CH₃ torsion in ethylarsine: the A–E splitting

The CH₃ group of ethylarsine (SMILES CC[AsH2]), with the dihedral C–C–As–(lone pair) near 60°, turns about its C–C bond. In cm⁻¹, on 2π-periodic functions,

H = −5.8 d²/dφ² + V, V = 1051(1 − cos 3φ)/2 + 4(1 − cos 6φ)/2.

V was fitted to MP2/def2-TZVP energies along a relaxed scan, and F = 5.8 comes from the reduced moment of inertia; the rounded numbers define H.

H mixes the waves exp(imφ) only within a class of m modulo 3. Let E_A and E_E be the lowest levels for m ≡ 0 and m ≡ 1, and bound δ = E_E − E_A. All claims are about this model, not about experiment.

Bounds, including derived ones, are rounded outwards (lower ones down, upper ones up). Widths, ratios and the difference of two Ritz values come from the printed numbers.

With c = cos 3φ, V = 529.5 − 525.5c − 4c² ≥ 0. The positive function exp(bc) has local energy Hψ/ψ = V + 52.2(bc − b²(1 − c²)). At b = 2.13 that is 292.6738 − 414.314c + 232.8262c², least at c = 0.890, so by Barta's inequality both levels are at least 108.35.

In plane waves the diagonal is 5.8m² + 527.5, and m is coupled to m ± 3 by −262.75 and to m ± 6 by −1. For E_E keep the 5 waves m = −5, −2, 1, 4, 7, whose diagonal entries are 672.5, 550.7, 533.3, 620.3, 811.7. The lowest eigenvector of this block is about (0.270, 0.561, 0.636, 0.426, 0.164), and gives E_E ≤ 125.2.

Since V ≥ 0 and E_E ≤ 125.2, on the omitted waves H − E_E is at least the diagonal matrix 5.8m² − 125.2, which is 246 at m = −8, 454.8 at m = 10, 576.6 at m = −11 and 855 at m = 13, and larger beyond. Eliminating them (a Schur complement) therefore takes at most Σₘ H_am H_mb/(5.8m² − 125.2) from the block, as a matrix in a and b. The corners lose 262.75²/246 + 1²/576.6 = 280.64 at m = −5 and 262.75²/454.8 + 1²/855 = 151.80 at m = 7; the off-diagonal entries beside them lose 1.07 and 0.578, and the diagonal loses 0.00407 at m = −2 and 0.00220 at m = 4. With 81.8 subtracted from its diagonal, the lowered block has the positive pivots 310.1, 244.4, 167.2, 122.2, 3.9. So E_E ≥ 81.8.

Keeping more waves of least |m| in each class gives (fewer than 3 do not bound δ, and are left out):

waves | E_A | E_E | δ | width/final δ | time
3 | [−1939, 181] | ≤ 185.1 | no bound | – | 8 ms
5 | [97.7, 123.4] | [81.8, 125.2] | [−42, 28] | 2000000 | 20 ms
7 | [114.0, 115.2] | [113.6, 115.5] | [−1.6, 1.5] | 88000 | 30 ms
9 | [114.490, 114.525] | [114.479, 114.544] | [−0.05, 0.06] | 3100 | 50 ms
11 | [114.50092, 114.50152] | [114.5007, 114.5021] | [−0.0009, 0.0012] | 60 | 60 ms
13 | [114.5010534, 114.5010596] | [114.501086, 114.501103] | [2.6×10⁻⁵, 5.0×10⁻⁵] | 0.68 | 80 ms
15 | [114.501054479, 114.501054520] | [114.50108960, 114.50108972] | [3.508×10⁻⁵, 3.525×10⁻⁵] | 0.0048 | 100 ms
17 | [114.50105448541, 114.50105448559] | [114.50108961989, 114.50108962047] | [3.513430×10⁻⁵, 3.513506×10⁻⁵] | 2.2×10⁻⁵ | 200 ms

With 3 waves the omitted floor, 145 at |m| = 5, is not above the rounded upper bound 185.1, so E_E has no Schur bound. Barta's bound misses E_A by 6.2, or 180000 times δ, and the Schur bound overtakes it with 7 waves. The two levels' brackets separate with 13 waves. The difference of two Ritz values is no bound: with 11 waves it is 0.00058. For ethylarsine the splitting is 1.0532 to 1.0534 MHz, 6.06×10⁻⁶ of the free rotor's value 5.8 cm⁻¹.

Changing one thing at a time:

change | waves | E_A | δ | lower end/3.513430×10⁻⁵
CD₃ (F = 3.13) | 23 | [84.810, 84.811] | [4.593×10⁻⁸, 4.594×10⁻⁸] | 0.00131
CT₃ (F = 2.24) | 25 | [71.994, 71.995] | [4.915×10⁻¹⁰, 4.916×10⁻¹⁰] | 1.40×10⁻⁵
cos 6φ term dropped | 17 | [113.75, 113.76] | [3.61718×10⁻⁵, 3.61724×10⁻⁵] | 1.03
coefficient 1051 lowered to 890 | 17 | [105.20, 105.21] | [0.0001290, 0.0001291] | 3.67
coefficient 1051 raised to 1200 | 19 | [122.49, 122.50] | [1.139×10⁻⁵, 1.140×10⁻⁵] | 0.324

Without the term in cos 6φ H is Mathieu's operator with q = 1051/52.2 ≈ 20.1341. The deep-well formula 313.2·√(2/π)·q^(3/4)·exp(−4√q) gives 3.809×10⁻⁵, which is 1.05 times the certified 3.61718×10⁻⁵.

Gaps and ratios use the printed bounds unless stated. Intermediate decimals and uncertified values are each rounded from full precision. The final splitting is the row with 17 waves.